A ground-state bootstrap for a spin-½ chain with XYY, YYX, XZ, ZX and Z terms

Each site n ∈ ℤ has a spin ½, with Pauli matrices Xₙ, Yₙ, Zₙ, and

H = Σₙ [XₙYₙ₊₁Yₙ₊₂ + YₙYₙ₊₁Xₙ₊₂ + 0.25 (XₙZₙ₊₁ + ZₙXₙ₊₁) + 1.5 Zₙ].

Without a trial state, bound ⟨ZₙXₙ₊₁⟩ and the energy per site, e, in every translation-invariant ground state.

Bounds are rounded outwards (lower ones down, upper ones up). Widths and percentages come from the printed bounds.

A ground state is stationary and no local operator A can lower its energy, so ⟨[H, A]⟩ = 0 and ⟨A†[H, A]⟩ ≥ 0. Here

[H, Xₙ] = 2i(1.5Yₙ + 0.25Xₙ₋₁Yₙ + 0.25YₙXₙ₊₁ − Xₙ₋₂Yₙ₋₁Zₙ − Xₙ₋₁ZₙYₙ₊₁ − Yₙ₋₁ZₙXₙ₊₁ − ZₙYₙ₊₁Xₙ₊₂),
[H, Yₙ] = 2i(−1.5Xₙ − 0.25Xₙ₋₁Xₙ + 0.25Zₙ₋₁Zₙ − 0.25XₙXₙ₊₁ + 0.25ZₙZₙ₊₁ + Yₙ₋₂Yₙ₋₁Zₙ + ZₙYₙ₊₁Yₙ₊₂),
[H, Zₙ] = 2i(−0.25Zₙ₋₁Yₙ − 0.25YₙZₙ₊₁ + Xₙ₋₂Yₙ₋₁Xₙ − Yₙ₋₂Yₙ₋₁Yₙ + Xₙ₋₁XₙYₙ₊₁ + Yₙ₋₁XₙXₙ₊₁ + XₙYₙ₊₁Xₙ₊₂ − YₙYₙ₊₁Yₙ₊₂).

A semidefinite program over locally translation-invariant density matrices on four spins gives only ⟨ZₙXₙ₊₁⟩ ≥ −0.708. Each line adds one equation, or the real part of one inequality, rescaled and with its strings translated to the origin. It was picked for its gain and brevity, from up to 12 violated ones tried at that step. Its value at the previous optimum and the program's new bound follow.
- A = X₁ − iY₁: ⟨4X₁ + 12Z₁ + 3X₁Z₂ + 3Z₁X₂ + 12X₁Y₂Y₃ + 12Y₁Y₂X₃⟩ ≤ −12 (was −2.12), and now ⟨ZₙXₙ₊₁⟩ ≥ −0.645.
- A = Y₁X₂: ⟨X₁ + 6X₁X₂ − 6Y₁Y₂ + 4Z₁X₂ + 4X₁Z₃ + X₁X₂X₃ − Y₁Y₂X₃ − Z₁Z₂X₃ − 4Y₁Y₂Z₃X₄ + 4Y₁Z₂Y₃X₄⟩ = 0 (was −3.03), and now ⟨ZₙXₙ₊₁⟩ ≥ −0.587.
- A = Z₁Y₂: ⟨Z₁ + 4X₁X₂ − 6Z₁X₂ + 4X₁X₃ − 4Y₁Y₃ − Z₁X₂X₃ − Z₁Y₂Y₃ + Z₁Z₂Z₃ + 4X₁Y₂X₃Y₄ − 4Y₁Y₂Y₃Y₄ + 4Z₁Z₂Y₃Y₄⟩ = 0 (was 4.71), and now ⟨ZₙXₙ₊₁⟩ ≥ −0.550.
- A = Y₁Z₂: ⟨Z₁ + 4X₁X₂ − 6X₁Z₂ + 4X₁X₃ − 4Y₁Y₃ − X₁X₂Z₃ − Y₁Y₂Z₃ + Z₁Z₂Z₃ + 4Y₁X₂Y₃X₄ − 4Y₁Y₂Y₃Y₄ + 4Y₁Y₂Z₃Z₄⟩ = 0 (was −2.02), and now ⟨ZₙXₙ₊₁⟩ ≥ −0.546.

Starting afresh from ⟨ZₙXₙ₊₁⟩ ≤ 0.708:
- A = X₁X₂ − iY₁X₂: ⟨4X₁ + 24Z₁ + 3X₁Z₂ + 5Z₁X₂ + 12Z₁Z₂ + 12X₁Y₂Y₃ + 20Y₁Y₂X₃ + 2Z₁Z₂X₃ + 8Z₁Y₂Y₃X₄⟩ ≤ −12 (was 9.19), and now ⟨ZₙXₙ₊₁⟩ ≤ 0.661.
- A = X₁ − 2iY₁: ⟨8X₁ + 30Z₁ + 9X₁Z₂ + 9Z₁X₂ + 24X₁Y₂Y₃ + 24Y₁Y₂X₃⟩ ≤ −24 (was −17.38), and now ⟨ZₙXₙ₊₁⟩ ≤ 0.631.
- A = Y₁: ⟨3X₁ + X₁X₂ − Z₁Z₂ − 2Y₁Y₂Z₃ − 2Z₁Y₂Y₃⟩ = 0 (was −0.86), and now ⟨ZₙXₙ₊₁⟩ ≤ 0.595.
- A = Z₁Y₂: ⟨Z₁ + 4X₁X₂ − 6Z₁X₂ + 4X₁X₃ − 4Y₁Y₃ − Z₁X₂X₃ − Z₁Y₂Y₃ + Z₁Z₂Z₃ + 4X₁Y₂X₃Y₄ − 4Y₁Y₂Y₃Y₄ + 4Z₁Z₂Y₃Y₄⟩ = 0 (was −1.29), and now ⟨ZₙXₙ₊₁⟩ ≤ 0.590.

Starting afresh from e ≤ 2.021:
- A = 2X₁X₂ − iY₁X₂: ⟨8X₁ + 60Z₁ + 9X₁Z₂ + 11Z₁X₂ + 24Z₁Z₂ + 36X₁Y₂Y₃ + 44Y₁Y₂X₃ + 4Z₁Z₂X₃ + 16Z₁Y₂Y₃X₄⟩ ≤ −24 (was 104.20), and now e ≤ 0.133.
- A = X₁ − iY₁: ⟨4X₁ + 12Z₁ + 3X₁Z₂ + 3Z₁X₂ + 12X₁Y₂Y₃ + 12Y₁Y₂X₃⟩ ≤ −12 (was 1.19), and now e ≤ −0.606.
- A = Y₁: ⟨3X₁ + X₁X₂ − Z₁Z₂ − 2Y₁Y₂Z₃ − 2Z₁Y₂Y₃⟩ = 0 (was −1.99), and now e ≤ −0.704.

The state may be averaged over complex conjugation and over the Pauli strings that commute with H, which settles many equations. With the remaining ones that fit the window (for single strings A within it), and the inequalities of all A on k adjacent spins, the bounds are as follows. Widths are those of e, relative to the estimate |e| ≈ 1.92916 from the trial state below.

spins | k | equations | ⟨ZₙXₙ₊₁⟩ | e | width / |e| | time
3 | 1 | 1 | −0.708 to 0.703 | −2.549 to −0.616 | 100% | 0.04 s
4 | 2 | 5 | −0.487 to 0.385 | −2.037 to −0.926 | 58% | 0.08 s
5 | 3 | 22 | −0.286 to −0.019 | −1.951 to −1.474 | 25% | 1 s
6 | 3 | 94 | −0.248 to −0.103 | −1.951 to −1.569 | 20% | 18 s

A matrix-product state of bond dimension 32 has ⟨ZₙXₙ₊₁⟩ = −0.2056 and proves e ≤ −1.92916. On five spins:

conditions | ⟨ZₙXₙ₊₁⟩
equations only | −0.534 to 0.604
equations, k = 1 | −0.442 to 0.437
equations, k = 2 | −0.395 to 0.269
equations, k = 3 | −0.286 to −0.019
e ≤ −1.92916 only | −0.309 to −0.086
equations, k = 3, e ≤ −1.92916 | −0.231 to −0.182

On five spins positivity alone gives e ≥ −1.951, and commutators add nothing to these digits. Without a trial state, the best bounds are −0.248 ≤ ⟨ZₙXₙ₊₁⟩ ≤ −0.103 and −1.951 ≤ e ≤ −1.569. They come from the first table's row for six spins. The programs' certificates are not printed.